C–H stretches of 1,3-dithietane with 4 quanta

In 1,3-dithietane (SMILES C1SCS1), take 2 C–H bonds that share their C atom, namely those of one CH₂ group, and no other motion. With Δrᵢ a bond's extension and Morse parameters a = 1.98 Å⁻¹, let xᵢ = aᵢΔrᵢ ∈ ℝ, pᵢ = −i∂/∂xᵢ and yᵢ = 1 − exp(−xᵢ). Masses, angles and B3LYP/def2-SVP force constants, rounded, give in cm⁻¹

H = 71.1(p₁² + p₂²) − 3.72p₁p₂ + 33900(y₁² + y₂²) + 570y₁y₂.

With eigenvalues E₀ ≤ E₁ ≤ … counted by multiplicity, enclose the cluster E₁₀ to E₁₄, in which the bonds share 4 quanta. All claims are about this model, not about experiment.

Bounds, including derived ones and the highest Ritz value, are rounded outwards (lower ones down, upper ones up), and the fraction paid for each cross term is rounded up. Percentages come from the printed numbers.

Uncoupled, the Morse levels are 3105.022(v + ½) − 71.1(v + ½)². In products of those states the cluster's diagonal energies are 14070.2 for |40⟩, |04⟩; 14500.4 for |31⟩, |13⟩; 14643.8 for |22⟩. Moving one quantum gives elements such as ⟨40|H|31⟩ = −45.6 and ⟨31|H|22⟩ = −56.1; for harmonic bonds 1 and 2 with a single quantum it would be −1.86·21.84 + 285/21.84 = −27.6, where 21.84 is √(33900/71.1). The eigenvalues of this block are the usual local-mode estimate, and are not bounds.

To count levels, pay for each cross term out of its two squares (2|ab| ≤ a² + b²). That leaves 0.973 of the pᵢ² terms and 0.991 of the yᵢ² terms, so H is at least a sum of Morse oscillators with levels 3049.003(v + ½) − 69.1803(v + ½)². It gives E₁₀ ≥ 13826.8, which is 236 too low. But it has just 15 states with at most 4 quanta, and the lowest of the others, |05⟩, proves E₁₅ ≥ 16184.

That is 1504 above the highest Ritz value in those 15 products, 14680.44, so Temple's inequality, with that Ritz vector's variance, gives E₁₄ ≥ 14667.22. For the other levels it would divide by spacings inside the cluster. Lehmann's method needs only the outer gap: if (H − λ)(H − 16184) is negative on a j-dimensional space, then E_(15−j) > λ. The table gives the distance between Lehmann's and Ritz's bounds before rounding (but with their floating-point margins), for three levels and for the widest in the cluster, which is also given relative to the cluster's spread of 614.

quanta in the basis | functions | E₀ | E₁₀ | E₁₄ | widest | widest/spread | time
≤ 4 | 15 | 0.00015 | 5.6 | 13 | 13 | 2.1% | 20 ms
≤ 6 | 28 | 3.0×10⁻⁶ | 1.1 | 1.4 | 2.9 | 0.47% | 30 ms
≤ 8 | 45 | 4.4×10⁻⁷ | 0.042 | 0.042 | 0.083 | 0.014% | 30 ms
≤ 10 | 66 | 4.3×10⁻⁷ | 0.0026 | 0.0020 | 0.0030 | 0.00049% | 50 ms

The best enclosures are 3069.31836 ≤ E₀ ≤ 3069.31837 and the following. The last column is the Ritz state's weight on products with all quanta in one bond, uncertified.

level | enclosure | block's eigenvalue | which is | weight
E₁₀ | [14063.1131, 14063.1158] | 14065.13 | too high | 0.99
E₁₁ | [14063.5119, 14063.5146] | 14065.55 | too high | 0.99
E₁₂ | [14464.8816, 14464.8846] | 14467.17 | too high | 0.01
E₁₃ | [14506.2434, 14506.2462] | 14508.47 | too high | 0.01
E₁₄ | [14676.7780, 14676.7801] | 14678.87 | too high | 0.0006

The same calculation encloses the lower clusters. The lowest 2 levels of a cluster span [51.380, 51.381] with 1 quantum, [17.642, 17.643] with 2, [3.1440, 3.1444] with 3 and [0.3961, 0.4015] with 4. So for these C–H bonds the span provably shrinks from 1 to 4 quanta.

Gaps and ratios use the printed bounds unless stated. Intermediate decimals and uncertified values are each rounded from full precision.